Two-electron density-matrix bounds for triplet AlB at 2.4 Å, (6e, 8o)

The bond is stretched from 2.02 to 2.4 Å. H is the Coulomb Hamiltonian of 6 electrons in the 8 natural orbitals of a ³A₂ CASSCF/def2-TZVP solution, with 6 inner orbitals (4 a₁, 1 b₁, 1 b₂) kept full. This finite model is defined by its integrals in double precision, and its lower bounds say nothing about the continuum.

Orbitals (C2v labels; main atomic weights):
1 (a₁): σ; Al 3s 53%, B 2s 38%
2 (a₁): σ*; B 2s 46%, Al 3s 35%
3 (b₁), 4 (b₂): π; B 2p 62%, Al 3p 37%
5 (a₁): σ; B 2p 49%, Al 3p 39%
6 (b₁), 7 (b₂): π*; Al 3p 61%, B 2p 38%
8 (a₁): σ*; Al 3p 42%, B 2p 39%

The determinant Φ with occupations |22110000⟩ and unpaired spins up lies at −266.4103 hartree. E is H's lowest triplet eigenvalue, in millihartree (mEh) from there, and −E will be called the correlation energy. How closely does each positivity condition bound E, and what does it forbid?

Energy bounds are rounded outwards (lower ones down, upper ones up). The gaps and percentages that follow come from the printed numbers, and are rounded down where marked ≥.

⟨H⟩ is linear in the one- and two-electron density matrices (the moments), so its minimum under conditions that every state obeys is a lower bound, here certified in interval arithmetic. The minimizing moments are called the optimum. With annihilators a, occupations n = a†a and their total N, ⟨B†B⟩ ≥ 0 for any linear combination B of monomials aa (D), a†a† (Q) or a†a (G). For aaa (T1) or a†aa (T2), the three-electron terms cancel in ⟨B†B + BB†⟩ ≥ 0. With S_z = S = 1, the sum rules are ⟨X(N↑ − 4)⟩ = ⟨X(N↓ − 2)⟩ = ⟨XS₊⟩ = 0 for X = 1 or a†a. They fix 6 ↑↑, 8 ↑↓ and 1 ↓↓ electron pairs, and 6, 24 and 15 hole pairs. The 876 distinct moments fill blocks of these sizes.
operators | A₁ | A₂ | B₁ | B₂
D, Q, ΔS_z = 0 | 24 | 8 | 16 | 16
D, Q, ΔS_z = ±1 | 8 | 4 | 8 | 8
G, ΔS_z = 0 | 48 | 16 | 32 | 32
G, ΔS_z = ±1 | 24 | 8 | 16 | 16
T1, ΔS_z = ±1/2 | 64 | 48 | 56 | 56
T1, ΔS_z = ±3/2 | 12 | 16 | 14 | 14
T2, ΔS_z = ±1/2 | 224 | 144 | 184 | 184
T2, ΔS_z = ±3/2 | 64 | 48 | 56 | 56

H couples Φ by V = 87 mEh to a function with occupations |20112000⟩ that lies Δ = 376 above it, so those two alone reach about Δ/2 − √(V² + Δ²/4) = −19. Full CI (384 ³A₂ functions) gives a state Ψ with the leading weights |22110000⟩ 0.841, |20112000⟩ 0.030, |21011100⟩ 0.019, |21101010⟩ 0.019, |22000110⟩ 0.018, |11111001⟩ 0.0088 and occupations 1.944, 1.826, 0.961, 0.961, 0.134, 0.072, 0.072, 0.029. Another triplet lies only about 10 mEh higher, so an optimum may resemble a mixture of states more than Ψ. Ψ proves E ≤ −92.44 and is numerically exact, so a lower bound's gap to that is its own slack. Among cheaper upper bounds, CISD (85 functions) gives −82.6, CISDT (227 functions) gives −88.0 and CISDTQ (349 functions) gives −92.31, with excitations counted by orbital occupations.

In the ladder, Pauli caps each spin orbital at one electron. An eigenvalue is the least value of a condition's mean square over B with coefficients of norm 1, and the last column has those below −10⁻⁵ of the next two conditions, at each optimum.
conditions | E ≥ | gap | gap over −E | seconds | eigenvalues
D | −1596 | 1503.56 | 1627% | 0.3 | Q −1.9, G −6.3
D+Pauli | −1157 | 1064.56 | 1152% | 0.2 | Q −0.92, G −2.9
DQ | −687 | 594.56 | 643% | 0.3 | G −1.6, T1 −0.47
DG | −125.0 | 32.56 | 35% | 0.4 | Q −0.040, T1 −0.049
DQG | −119.2 | 26.76 | 29% | 0.4 | T1 −0.025, T2 −0.043
DQG+T1 | −110.90 | 18.46 | 20% | 0.9 | T2 −0.019
DQG+T2 | −94.83 | 2.39 | 2.6% | 5.8 | –
DQG+T1+T2 | −94.83 | 2.39 | 2.6% | 6.7 | –

D alone lets orbital 2 [σ*] hold 2.89 electrons, and Pauli closes 29% of the D gap.

The D+Pauli optimum violates Q, for example on orbitals 1 [σ] and 2 [σ*]. Take B₁ = a†₂↑a†₂↓ and B₂ = a†₁↑a†₁↓.
rounded mean of | Ψ | D+Pauli
B₁†B₁ = (1−n₂↑)(1−n₂↓) = 1 − n₂↑ − n₂↓ + n₂↑n₂↓ | 0.048 | 0.342
B₂†B₂ = (1−n₁↑)(1−n₁↓) = 1 − n₁↑ − n₁↓ + n₁↑n₁↓ | 0.010 | 0.190
B₁†B₂ = a₂↓a₂↑a†₁↑a†₁↓ = a†₁↑a†₁↓a₂↓a₂↑ | 0.017 | −1.126
In the last column the cross term's size exceeds the Cauchy–Schwarz limit √(0.342×0.190) = 0.255. For B = B₁ + B₂, ⟨B†B⟩ = 0.342 + 0.190 − 2×1.126 = −1.720, against 0.092 in Ψ. In all, Q closes 44% of the D+Pauli gap. Imposing this 2×2 block alone gives E ≥ −1091, or 14% of the gain from Q. All of Q on these 2 orbitals gives E ≥ −1025, or 28% of that gain.

The DQ optimum violates G, for example on orbitals 4 [π] and 7 [π*]. For B = a†₄↑a₇↑, B†B = (1−n₄↑)n₇↑ = n₇↑ − n₄↑n₇↑ has the mean 0.044 in Ψ, but −0.622 in that optimum. In all, G closes 95% of the DQ gap. Imposing this inequality alone gives E ≥ −680, or 1.2% of the gain from G. All of G on these 2 orbitals gives E ≥ −671, or 2.8% of that gain.

The DG optimum violates Q, for example on orbitals 3, 4 [π] and 6, 7 [π*]. Take B₁ = a†₆↑a†₇↑ and B₂ = a†₃↑a†₄↑.
rounded mean of | Ψ | DG
B₁†B₁ = (1−n₆↑)(1−n₇↑) = 1 − n₆↑ − n₇↑ + n₆↑n₇↑ | 0.903 | 0.907
B₂†B₂ = (1−n₃↑)(1−n₄↑) = 1 − n₃↑ − n₄↑ + n₃↑n₄↑ | 0.024 | 0.003
B₁†B₂ = a₇↑a₆↑a†₃↑a†₄↑ = a†₃↑a†₄↑a₇↑a₆↑ | −0.134 | −0.120
In the last column the cross term's size exceeds the Cauchy–Schwarz limit √(0.907×0.003) = 0.052. For B = B₁ + 5B₂, ⟨B†B⟩ = 0.907 + 25×0.003 − 10×0.120 = −0.218, against 0.163 in Ψ. In all, Q closes 18% of the DG gap. Imposing this 2×2 block alone gains next to nothing. All of Q on these 4 orbitals gains next to nothing.

The DQG optimum violates T1, for example on orbitals 1 [σ], 3 [π] and 6 [π*]. For B = a₆↑a₃↑a₁↓ (braces are anticommutators), {B†, B} = n₁↓n₃↑n₆↑ + (1−n₁↓)(1−n₃↑)(1−n₆↑) = 1 − n₁↓ − n₃↑ − n₆↑ + n₁↓n₃↑ + n₁↓n₆↑ + n₃↑n₆↑ has the mean 0.009 in Ψ, but −0.011 in that optimum. In all, T1 closes 31% of the DQG gap. Imposing this inequality alone gains next to nothing. All of T1 on these 3 orbitals gains next to nothing.

The DQG optimum violates T2, for example on orbitals 1 [σ] and 2 [σ*]. For B = a†₁↓a₂↑a₁↑, {B†, B} = n₁↑(1−n₁↓)n₂↑ + (1−n₁↑)n₁↓(1−n₂↑) = n₁↓ − n₁↑n₁↓ + n₁↑n₂↑ − n₁↓n₂↑ has the mean 0.009 in Ψ, but −0.007 in that optimum. In all, T2 closes 91% of the DQG gap. Imposing this inequality alone gains next to nothing. All of T2 on these 2 orbitals gains next to nothing.

The DQG+T1 optimum violates T2, for example on orbitals 3, 4 [π] and 6, 7 [π*]. Take B₁ = a†₇↓a₆↑a₄↑, B₂ = a†₇↓a₇↑a₃↑ and B₃ = a†₆↓a₇↑a₄↑.
rounded mean of | Ψ | DQG+T1
{B₁†, B₁} = n₄↑n₆↑(1−n₇↓) + (1−n₄↑)(1−n₆↑)n₇↓ = n₇↓ + n₄↑n₆↑ − n₄↑n₇↓ − n₆↑n₇↓ | 0.0395 | 0.0437
{B₂†, B₂} = n₃↑n₇↑(1−n₇↓) + (1−n₃↑)(1−n₇↑)n₇↓ | 0.0294 | 0.0232
{B₃†, B₃} = n₄↑(1−n₆↓)n₇↑ + (1−n₄↑)n₆↓(1−n₇↑) | 0.0160 | 0.0094
{B₁†, B₂} = [(1−n₇↓) + n₇↓]a†₄↑a†₆↑a₇↑a₃↑ = a†₄↑a†₆↑a₇↑a₃↑ | −0.0206 | −0.0277
{B₁†, B₃} = −[n₄↑ + (1−n₄↑)]a†₆↑a†₆↓a₇↓a₇↑ = −a†₆↑a†₆↓a₇↓a₇↑ | −0.0073 | −0.0139
{B₂†, B₃} = −[n₇↑ + (1−n₇↑)]a†₃↑a†₆↓a₇↓a₄↑ = −a†₃↑a†₆↓a₇↓a₄↑ | −0.0002 | −0.0041
For B = B₁ + B₂ + B₃, the last column gives ⟨B†B + BB†⟩ = 0.0437 + 0.0232 + 0.0094 − 2×0.0277 − 2×0.0139 − 2×0.0041 = −0.0151, against 0.0287 in Ψ. In all, T2 closes 87% of the DQG+T1 gap. Imposing this 3×3 block alone gives E ≥ −110.81, or 0.6% of the gain from T2. All of T2 on these 4 orbitals gives E ≥ −110.35, or 3.4% of that gain.

The optima's moments, here and above, are uncertified. In this selection, n with no arrow counts both spins, and S is an orbital's spin.
rounded mean of | Ψ | DQG+T1+T2 | DQG+T1 | DQG | DQ
n₁ | 1.944 | 1.934 | 1.908 | 1.891 | 1.141
n₂ | 1.826 | 1.812 | 1.779 | 1.774 | 1.031
n₃, n₄ | 0.961 | 0.941 | 0.822 | 0.830 | 0.729
n₅ | 0.134 | 0.178 | 0.455 | 0.450 | 0.729
n₆, n₇ | 0.072 | 0.080 | 0.083 | 0.085 | 0.568
n₈ | 0.029 | 0.035 | 0.048 | 0.055 | 0.506
a†₅↑a†₅↓a₂↓a₂↑ | −0.167 | −0.164 | −0.129 | −0.154 | 0.202
a†₆↑a†₆↓a₂↓a₂↑ | −0.070 | −0.070 | −0.085 | −0.092 | −0.206
a†₅↑a†₅↓a₁↓a₁↑ | −0.057 | −0.055 | −0.037 | −0.045 | −0.499
S₃·S₄ | 0.228 | 0.216 | 0.143 | 0.139 | 0.042
S₂·S₅ | −0.019 | −0.014 | −0.003 | −0.005 | −0.030

So −94.83 ≤ E ≤ −92.44. CISD provably holds at least 82.6/119.2 ≥ 69.2% of the correlation energy by DQG, and 82.6/94.83 ≥ 87.1% by DQG+T1+T2.